Stretching zero-point energy of AlF₂⁺

Consider the 2 bonds of AlF₂⁺, leaving out all other motion: 1 and 2 are Al–F (1.592 Å, a = 1.85 Å⁻¹). With Δrᵢ a bond's extension and aᵢ its Morse parameter, let xᵢ = aᵢΔrᵢ ∈ ℝ, pᵢ = −i∂/∂xᵢ and yᵢ = 1 − exp(−xᵢ). Wilson's kinetic matrix and B3LYP/def2-TZVPP force constants, rounded and without couplings under 0.4%, give symmetric matrices g and f. In cm⁻¹, H = p·gp + y·fy, with

p·gp = 5.18(p₁² + p₂²) − 4.3p₁p₂,
y·fy = 46400(y₁² + y₂²) + 1100y₁y₂.

Bound its lowest eigenvalue E. All claims are about this model, not about experiment.

Bounds, including any figure marked "at least" or "at most", are rounded outwards (lower ones down, upper ones up); within lower bounds, ε and d·η/2 are rounded up, and the bonds' energies down, while the full N is shrunk slightly. The percentages below come from the printed numbers.

Uncoupled, each bond would be a Morse oscillator with energy √(gᵢᵢfᵢᵢ) − gᵢᵢ/4, in all 2·488.962 = 977.924. Since |2gᵢⱼpᵢpⱼ| ≤ ε(gᵢᵢpᵢ² + gⱼⱼpⱼ²) for ε = |gᵢⱼ|/√(gᵢᵢgⱼⱼ), and likewise for f, paying for the cross terms leaves the shares (0.584, 0.584) of the gᵢᵢ and (0.988, 0.988) of the fᵢᵢ. So E ≥ 2·371.64 = 743.28, and with one quantum in bond 1 the next level is at least 1482.03.

Completing a square with any vector field F(x) gives p·gp ≥ div F − F·g⁻¹F. Take F = N(y − η) for a matrix N with diagonal d, so that div F = Σdᵢ(1 − yᵢ), and put η = f⁻¹d/2. What remains is a quadratic form, and

E ≥ tr N − d·η/2 whenever f − Nᵀg⁻¹N ⪰ 0.

For N = diag(377.1, 377.1) that matrix has the pivots 13200, 35.7, and E ≥ 754.2 − 1.52. The choice N = √(gf) makes the matrix vanish. Its trace is half the sum of the harmonic frequencies 754.3, 1159.4, which before their rounding is at least 956.896. It has d = (478.45, 478.45) and η = (0.00510, 0.00510), whose unrounded values give d·η/2 ≤ 2.438. A rounded version that passes the test exactly is N = [478.44, −101.28; −101.28, 478.44], which gives 954.442.

From above, take the product of exp(−bᵢ(1 − mᵢ)xᵢ + bᵢyᵢ), with b = (94.64, 94.64) and means ⟨y⟩ = m = (0.00522, 0.00522). Its energy is 487.68 (kinetic) + 487.72 (variances) + 2.56 (m·fm). Ritz's method multiplies it by polynomials in y. Each distance below is to the best opposite bound, 954.50486 or 954.50539, relative to the anharmonic correction 2.438.

method | bound | distance | time
N diagonal | ≥ 752.68 | 8280% | 20 ms
N full (4 entries) | ≥ 954.458 | 1.9% | 1 ms
degree 0 (1 function) | ≤ 978.0 | 964% | 10 ms
degree 2 (6 functions) | ≤ 955.22 | 29% | 10 ms
degree 4 (15 functions) | ≤ 954.533 | 1.2% | 10 ms
degree 6 (28 functions) | ≤ 954.5065 | 0.067% | 10 ms
degree 8 (45 functions) | ≤ 954.50539 | 0.022% | 10 ms

Temple's inequality, with the variance 0.2695 at degree 8 and the next level's bound 1482.03, gives E ≥ 954.50486. That beats the full N. So 954.50486 ≤ E ≤ 954.50539 for AlF₂⁺, and the uncoupled value is too high by at least 23.

Relative to the diagonal, bonds 1 and 2 are coupled by −0.415 in g and 0.012 in f, and their y's have correlation −0.222 in the Ritz state. Ignoring it costs at most 210 from below (N diagonal) and at most 24 from above (a product).

Gaps and ratios use the printed bounds unless stated. Intermediate decimals and uncertified values are each rounded from full precision. The final lower bound is from Temple's inequality. The rounded N that is printed proves less.